Sums of squares for a spin-½ chain with XIZ, ZIX, XYY, YYX and XX terms

Each site n ∈ ℤ has a spin ½, with Pauli matrices Xₙ, Yₙ, Zₙ, and

H = Σₙ [−XₙZₙ₊₂ − ZₙXₙ₊₂ − 0.5 (XₙYₙ₊₁Yₙ₊₂ + YₙYₙ₊₁Xₙ₊₂) + 0.5 XₙXₙ₊₁].

Bound the ground-state energy per site, e, by writing H as a constant plus squares.

Bounds are rounded outwards (lower ones down, upper ones up). Gaps come from the printed numbers.

Term by term, e ≥ −3.5. Anticommuting terms do better, with a term shared among its translates where that helps: (−0.5X₁Z₃ − (1/6)X₁Y₂Y₃ − (1/6)X₂Y₃Y₄ − 0.5X₃Z₅ − (1/6)X₃Y₄Y₅)² = 7/12 and (−0.25Y₁Y₂X₃ − Z₂X₄ + 0.5X₂X₃ − 0.25Y₃Y₄X₅)² = 1.375, so e ≥ −√(7/12) − √1.375 ≥ −1.937.

A square A†A has a nonnegative mean, and a Pauli string's lies in [−1, 1]. Write ≃ for equality once summed over translates.
A = 5 − 3X₁Z₃ − 3X₃Z₅ − X₁Y₂Y₃ − X₂Y₃Y₄ − X₃Y₄Y₅ has A†A = 46 − 30X₁Z₃ − 30X₃Z₅ − 10X₁Y₂Y₃ − 10X₂Y₃Y₄ − 10X₃Y₄Y₅ ≃ 46 − 60X₁Z₃ − 30X₁Y₂Y₃.
B = 8 − 3iY₂ + 4X₂X₃ − 3Z₁X₃ − 5Z₃X₅ − 2Y₁Y₂X₃ − 2Y₃Y₄X₅ has B†B = 131 − 24Z₁X₂ + 64X₂X₃ + 24Z₂X₃ − 48Z₁X₃ − 80Z₃X₅ − 32Y₁Y₂X₃ − 32Y₃Y₄X₅ ≃ 131 + 64X₁X₂ − 128Z₁X₃ − 64Y₁Y₂X₃.
The summand of H is then ≃ 0.0167 A†A + 0.0078 B†B − 1.79 + 0.0008 X₁X₂ + 0.002 X₁Z₃ − 0.0016 Z₁X₃ + 0.001 X₁Y₂Y₃ − 0.0008 Y₁Y₂X₃, so e ≥ −1.7962, after subtracting the sizes of the leftover strings.

Matrix-product states of bond dimension χ give e ≤ −1.389 (χ = 2), −1.484 (χ = 4) and −1.488 (χ = 8 to 32). From its unrounded means, the best has ⟨A†A⟩ = 8.0 and ⟨B†B⟩ = 21.47. With their weights these contribute 0.134 + 0.167 = 0.301 to its excess of about 0.308 over −1.7962, and the leftover strings the rest. The best product state found has −1.281, which puts the correlation energy at about 0.207. Gaps to −1.488 below are fractions of that.

A semidefinite program finds the best squares built from all strings, of limited length, in a window of sites, with leftover terms of H bounded by their size:

most factors | most sites spanned | window | strings | e ≥ | gap | time
1 | 1 | 4 | 13 | −3.272 | 862% | 0.01 s
1 | 1 | 12 | 37 | −3.272 | 862% | 0.03 s
2 | 2 | 4 | 40 | −2.120 | 305% | 0.03 s
2 | 2 | 10 | 112 | −2.024 | 259% | 0.4 s
2 | 3 | 6 | 100 | −1.620 | 64% | 0.3 s
3 | 3 | 4 | 112 | −2.106 | 299% | 0.2 s
3 | 3 | 6 | 208 | −1.583 | 46% | 3 s
2 | 3 | 10 | 184 | −1.584 | 46% | 2 s

So −1.583 ≤ e ≤ −1.488. The lower bound comes from the row (3, 3, 6), by a separate certificate that is not printed. The row (2, 3, 6) falls from −1.620 to −1.702 when the squares may not use Yₙ anywhere, −1.671 without XₙXₙ₊₂, −1.660 without ZₙZₙ₊₂, −1.636 without XₙYₙ₊₂, −1.631 without Zₙ, −1.630 without Xₙ, −1.624 without XₙZₙ₊₂ and −1.624 without ZₙXₙ₊₂. Other strings, which it uses no more than these, were not tested.

uncertified mean | best row's optimum | trial state
XₙZₙ₊₂ | 0.644 | 0.587
ZₙXₙ₊₂ | 0.644 | 0.587
XₙYₙ₊₁Yₙ₊₂ | 0.124 | 0.092
YₙYₙ₊₁Xₙ₊₂ | 0.124 | 0.092
XₙXₙ₊₁ | −0.340 | −0.446